The order of the levels of the Cornell potential for bottom–charm mesons

In the continuum in three dimensions, H = −0.4∇² + V(r), in GeV and GeV⁻¹, for a reduced mass of 1.25, with V(r) = −0.4/r + 0.2r. A level's label starts with its number of radial nodes plus one. In what order do the lowest levels come, and how short a proof does each step have?

Bounds are rounded outwards (lower ones down, upper ones up), and each staircase's heights away from the curve that it bounds, sometimes with an extra margin. Gaps between levels come from the printed numbers.

At a fixed energy ε, w = √r times the radial function obeys w″ = Qw in the variable ln r, with Q = (ℓ + ½)² + 2.5r²(V − ε). By Sturm's theorem its zeros count the sector's levels below ε, and raising Q can only remove zeros. So a staircase above Q can prove that one level is below ε, and a staircase below Q that the next is above. The table lists consecutive levels from a validated integration, with the running number of states, not counting spin. It then gives the uncertified kinetic energy, the gap to the next level, between the middles of their intervals and relative to the lower one's kinetic energy, a separating ε, and the fewest steps found for the two staircases, with at most 60 each and round radii.

level | E between | states | ⟨T⟩ | gap | ε | steps
1s | 0.2806 and 0.2807 | 1 | 0.333 | 118% | 0.5 | 6 + 3
1p | 0.6748 and 0.6749 | 4 | 0.346 | 46% | 0.75 | 10 + 15
2s | 0.8330 and 0.8331 | 5 | 0.417 | 26% | 0.91 | 20 + 12
1d | 0.9433 and 0.9434 | 10 | 0.402 | 38% | 0.99 | 13 + 9
2p | 1.0956 and 1.0957 | 13 | 0.459 | 16% | 1.15 | 22 + 20
1f | 1.1693 and 1.1694 | 20 | 0.460 | 14% | 1.19 | 25 + 47
3s | 1.2350 and 1.2351 | 21 | 0.519 | 15% | 1.29 | 39 + 47
2d | 1.3111 and 1.3112 | 26 | 0.510 | 12% | 1.35 | 28 + 16
1g | 1.3717 and 1.3718 | 35 | 0.517 | – | – | –

Two of these pairs of staircases are written out below. On a step of height ±k², let a be k times its length in ln r. Then y = w′/w becomes k(y + k tanh a)/(k + y tanh a) for +k², and k(y − k tan a)/(k + y tan a) for −k². A finite first step starts w at y = k, and the last step adds a zero if it's entered with y < −k. A wall is an infinitely high step, which starts w at zero or ends the count. Each row gives the radius where a step ends, its height (proved in interval arithmetic), a, the new y and the zeros so far. The proof itself uses unrounded a and y.

For 1p < 0.75, Q = 2.25 − r − 1.875r² + 0.5r³, and a staircase above Q must give at least one zero:
r | height | a | y | zeros
0.74 | 2.26 | – | 1.503 | 0
1.1 | 0.69 | 0.3293 | 1.122 | 0
1.4 | −0.45 | 0.1618 | 0.7954 | 0
1.75 | −1.45 | 0.2687 | 0.3924 | 0
2.1 | −2.56 | 0.2917 | −0.08200 | 0
3.3 | −3.48 | 0.8432 | −2.289 | 0
3.9 | −0.5 | 0.1181 | −3.855 | 0
4.6 | 6.65 | 0.4257 | −7.055 | 0
6.1 | 39.88 | 1.782 | 19.55 | 1
∞ | wall | – | – | 1

For 2s > 0.75, Q = 0.25 − r − 1.875r² + 0.5r³, and a staircase below Q must give at most one zero:
r | height | a | y | zeros
0.093 | 0.14 | – | 0.3742 | 0
0.205 | −0.03 | 0.1369 | 0.2700 | 0
0.31 | −0.23 | 0.1983 | 0.1559 | 0
0.43 | −0.49 | 0.2290 | −0.006906 | 0
0.54 | −0.76 | 0.1986 | −0.1826 | 0
0.68 | −1.14 | 0.2461 | −0.4711 | 0
0.85 | −1.65 | 0.2866 | −0.9527 | 0
1.05 | −2.29 | 0.3198 | −1.837 | 0
1.35 | −3.29 | 0.4558 | −5.414 | 0
3.6 | −6.29 | 2.460 | −1.228 | 1
4.1 | −4.33 | 0.2706 | −2.159 | 1
4.7 | −0.91 | 0.1303 | −3.246 | 1
5.5 | 6.04 | 0.3863 | −4.557 | 1
9.3 | 21.21 | 2.419 | −0.8992 | 1
∞ | 230.95 | – | k ≈ 15.20 | 1

For 1d < 0.99, Q = 6.25 − r − 2.475r² + 0.5r³, and a staircase above Q must give at least one zero:
r | height | a | y | zeros
1.15 | 6.26 | – | 2.502 | 0
1.6 | 2.59 | 0.5315 | 1.870 | 0
1.95 | 0.37 | 0.1203 | 1.420 | 0
2.25 | −1.4 | 0.1693 | 1.011 | 0
2.55 | −2.83 | 0.2106 | 0.5770 | 0
2.9 | −4.1 | 0.2604 | 0.03473 | 0
4 | −5.27 | 0.7382 | −2.026 | 0
4.4 | −3.47 | 0.1775 | −2.933 | 0
4.8 | −0.27 | 0.04521 | −3.970 | 0
5.3 | 5.87 | 0.2401 | −5.536 | 0
6 | 19.16 | 0.5430 | −9.016 | 0
7.4 | 65.94 | 1.703 | 36.31 | 1
∞ | wall | – | – | 1

For 2p > 0.99, Q = 2.25 − r − 2.475r² + 0.5r³, and a staircase below Q must give at most one zero:
r | height | a | y | zeros
0.64 | 0.7 | – | 0.8367 | 0
0.99 | −0.7 | 0.3650 | 0.3740 | 0
1.25 | −1.9 | 0.3214 | −0.07790 | 0
1.55 | −3.4 | 0.3966 | −0.8655 | 0
2.05 | −5.9 | 0.6791 | −3.967 | 0
4.6 | −10.2 | 2.581 | −1.103 | 1
5.4 | −6.1 | 0.3960 | −2.627 | 1
6.4 | 3.4 | 0.3133 | −3.641 | 1
∞ | 25.5 | – | k ≈ 5.050 | 1